The ground-state spin of spins 1/2 and 1 on a sawtooth ring of 7 triangles

Sites 1, 3, 5, 7, 9, 11, 13 have spin s = 1/2; sites 2, 4, 6, 8, 10, 12, 14 have spin s = 1. H = Σ J Sᵢ·Sⱼ over 21 bonds:
J = 3 on 1–3, 1–13, 3–5, 5–7, 7–9, 9–11, 11–13
J = 2 on 1–2, 1–14, 2–3, 3–4, 4–5, 5–6, 6–7, 7–8, 8–9, 9–10, 10–11, 11–12, 12–13, 13–14
Without diagonalizing, which total spin from 1/2 to 21/2 has the least energy E(S)? M is the total Sᶻ.

Bounds are rounded outwards (lower ones down, upper ones up). Differences and the percentage come from the printed bounds.

Lieb–Mattis fails on the loop 1–2–3–1, with its 3 antiferromagnetic bonds. A best collinear state turns 2, 4, 6, 8, 10, 12, 14 down and frustrates 1–3, 1–13, 3–5, 5–7, 7–9, 9–11, 11–13, for an energy −19.25 + 2×5.25 = −8.75 and |M| = 7/2. A matrix-product state certifies E(7/2) ≤ −17.408. Any sector with a lower bound above that is out.

Split H − 4M into solvable pieces and their symmetry images, whose minima add up to a lower bound. S(A) sums the spins on the sites A, and a ⊗ b → c gives the sizes of two spins and of their sum. M′ is a piece's own M:
  0.5 S₁·S(3,13) is least at 1/2 ⊗ 1 → 1/2: 0.5×(−1) = −0.5; likewise S₃·S(1,5), S₅·S(3,7), S₇·S(5,9), S₉·S(7,11), S₁₁·S(9,13) and S₁₃·S(1,11)
  S(1,2,3)² − 2M′ is least at spin 0: 0 − 2×0 = 0 [7 images]
Bonds in several pieces get their full J: 2 + 2×0.5 = 3 on 1–3 (and bonds equivalent by symmetry). The pieces' fields total 2×2 = 4 on 1, 3, 5, 7, 9, 11, 13; 2 on 2, 4, 6, 8, 10, 12, 14. The field missing on single spins costs at most 7×2×1 = 14. Subtract the squares' s(s+1) terms, 24.5. The sum is −7×0.5 − 14 − 24.5 = −42, so at M = S, E(S) ≥ −42 + 4S. That reaches −17.408 at S ≈ 6.15, and excludes S ≥ 13/2.

A moment bound minimizes ⟨H⟩ requiring only ⟨O†O⟩ ≥ 0 for spin polynomials O of a given degree (at degree 3, scalars and vectors on connected sites), and that S² acts as S(S+1) in the moments used. Optimality adds two facts about a sector's lowest state: ⟨[H, Sᵢ·Sⱼ×Sₖ]⟩ = 0, and ⟨[O, [H, O]]⟩ ≥ 0 for O = Σ c Sᵢ·Sⱼ. Certified bounds on E(S) (costs are for S = 7/2), with a dash where one wasn't run:
S | multiplets | degree 1 (10 moments, <0.1 s) ≥ | degree 2 (295, 0.2 s) ≥ | + optimality (295, 0.4 s) ≥ | + degree 3 (762, 1 s) ≥ | trial ≤
1/2 | 5789 | −25.084 | −17.901 | −17.778 | −17.392 | –
3/2 | 9401 | −25.084 | −17.920 | −17.800 | −17.421 | −17.214
5/2 | 9924 | −25.084 | −17.942 | −17.827 | −17.460 | −17.274
7/2 | 8017 | −25.084 | −17.953 | −17.841 | −17.491 | −17.408
9/2 | 5173 | −25.084 | −17.278 | −17.068 | −16.298 | −16.003
11/2 | 2688 | −25.084 | −15.681 | – | – | –
The spins not listed are already excluded.

Degree 1 removes none; degree 2 removes S = 9/2 and 11/2; optimality removes none; degree 3 removes S = 1/2. E(7/2) is enclosed to 0.083 (0.48% of 17.408). The bounds don't decide among S = 3/2, 5/2 and 7/2. The trial energy for S = 5/2 is 0.134 above that for 7/2, and E(5/2) is enclosed to 0.186.

Uncertified mean ⟨Sᶻᵢ⟩ at M = S = 7/2 in the last relaxation (trial state in brackets): −0.20 (−0.20) on {1,3,5,7,9,11,13}, 0.70 (0.70) on {2,4,6,8,10,12,14}.